Free energy of the Ising ferromagnet on the square lattice

The infinite square lattice has a site at each integer (x,y). Bonds join sites that differ by (1,0) or (0,1). Each site has a spin + or −, and δᵢⱼ is 1 for equal spins and 0 otherwise. The Boltzmann weight has a factor (5/2)^δᵢⱼ for each bond. Up to a shift of the energy's zero, that is H = −ΣJσᵢσⱼ with βJ = 0.458. Bound κ = lim Z^(1/N), where Z sums these weights on a rectangle of N sites with free boundaries. The free energy per site is −kT ln κ.

Bounds are rounded outwards (lower ones down, upper ones up), and the gaps between them come from the printed numbers.

Let λₙ and μₙ be the growth factors of Z per row on an open strip and on a cylinder, with rows of n sites. Building Z column by column instead uses a matrix S that is symmetric, because the weights are mirror symmetric. It is also positive semidefinite, by Schur's product theorem, since the matrix of weights along a bond of a row is. Rayleigh's principle for S, with half of a strip as trial vector, gives κ^(n−m) ≥ λₙ/λₘ for any m < n, and tr Sⁿ gives κⁿ ≤ μₙ (Calkin–Wilf).

Each growth factor is the top eigenvalue of a transfer matrix T. Rows equivalent under spatial symmetry or exchanging + with − form one class. Entry (i, j) sums the weights of all rows of class j that can follow one of class i.

Strip of 1, on + alone: λ₁ = 7/2.
Strip of 2, on ++, +−: 8T = [145 40; 100 58], so λ₂ = (203 + 7√481)/16 ≈ 22.283.
Cylinder of 2, joined both ways round, on ++, +−: 16T = [725 80; 500 116], so μ₂ = (841 + √530881)/32 ≈ 49.050.
Strip of 3, on +++, ++−, +−+: 32T = [3325 1400 280; 1750 2030 280; 1750 1400 532] maps (46, 35, 32) to (210910, 160510, 146524), so 146524/32 ≤ 32λ₃ ≤ 160510/35. Numerically, λ₃ ≈ 143.28.
Cylinder of 3, on +++, ++−: 64T = [16625 4200; 8750 5460], so μ₃ = (22085 + 35√221761)/128 ≈ 301.30.
Strip of 4, on ++++, +++−, ++−+, ++−−, +−+−, +−−+: 128T = [80125 29000 11600 10000 1600 4000; 36250 42050 8000 14500 2320 5800; 36250 20000 16820 14500 2320 5800; 25000 29000 11600 32050 1600 4000; 25000 29000 11600 10000 5128 4000; 25000 29000 11600 10000 1600 12820] maps (47, 34, 30, 31, 26, 27) to (5559475, 4039870, 3554770, 3652150, 3060328, 3206740), so 3060328/26 ≤ 128λ₄ ≤ 4039870/34. Numerically, λ₄ ≈ 924.91.
Cylinder of 4, on ++++, +++−, ++−−, +−+−: 256T = [400625 116000 40000 3200; 181250 124100 58000 4640; 125000 116000 84100 3200; 125000 116000 40000 10256] maps (50, 29, 24, 22) to (24425650, 14155480, 11702800, 10799632), so 11702800/24 ≤ 256μ₄ ≤ 10799632/22. Numerically, μ₄ ≈ 1907.8.

Each eigenvalue lies between a Rayleigh quotient and the largest ratio (Tv)ᵢ/vᵢ of a positive vector (Collatz–Wielandt), and what follows uses those enclosures unrounded, or the exact values. The table skips some odd n, takes the best m, and gives the least gap so far in ln κ over the estimated entropy, Δ ≈ 0.26 per site.
n | m | κ ≥ | κ ≤ | gap/Δ | time
2 | 1 | 6.3664 | 7.0037 | 37% | <0.01 s
3 | 2 | 6.4301 | 6.7041 | 16% | <0.01 s
4 | 3 | 6.4552 | 6.6090 | 9.1% | <0.01 s
5 | 4 | 6.4679 | 6.5678 | 5.9% | <0.01 s
6 | 5 | 6.4754 | 6.5463 | 4.2% | <0.01 s
8 | 7 | 6.4839 | 6.5256 | 2.5% | <0.01 s
10 | 9 | 6.4885 | 6.5164 | 1.7% | <0.01 s
12 | 11 | 6.4914 | 6.5116 | 1.2% | 0.03 s
14 | 13 | 6.4934 | 6.5088 | 0.91% | 0.1 s
16 | 15 | 6.4948 | 6.5070 | 0.72% | 0.7 s

The trial vector may also weight the states +, − along each side of the strip: (1, 2) lifts √(λ₃/λ₁) from 6.3982 to 6.4967, and (2, 3) lifts √(λ₅/λ₃) from 6.4615 to 6.5012.

Altogether 6.5012 ≤ κ ≤ 6.5070, so 1.87198 ≤ ln κ ≤ 1.87288. With all weights raised to the powers 1 ∓ 0.1, μ₁₆ gives κ ≤ 5.5760 and κ ≤ 7.6962. As ln κ is convex in that power, chords to κ ≥ 6.5012 bound its slope, the mean log weight per site: 1.53 ≤ ⟨ln w⟩ ≤ 1.69. So the entropy has 0.18 ≤ ln κ − ⟨ln w⟩ ≤ 0.35.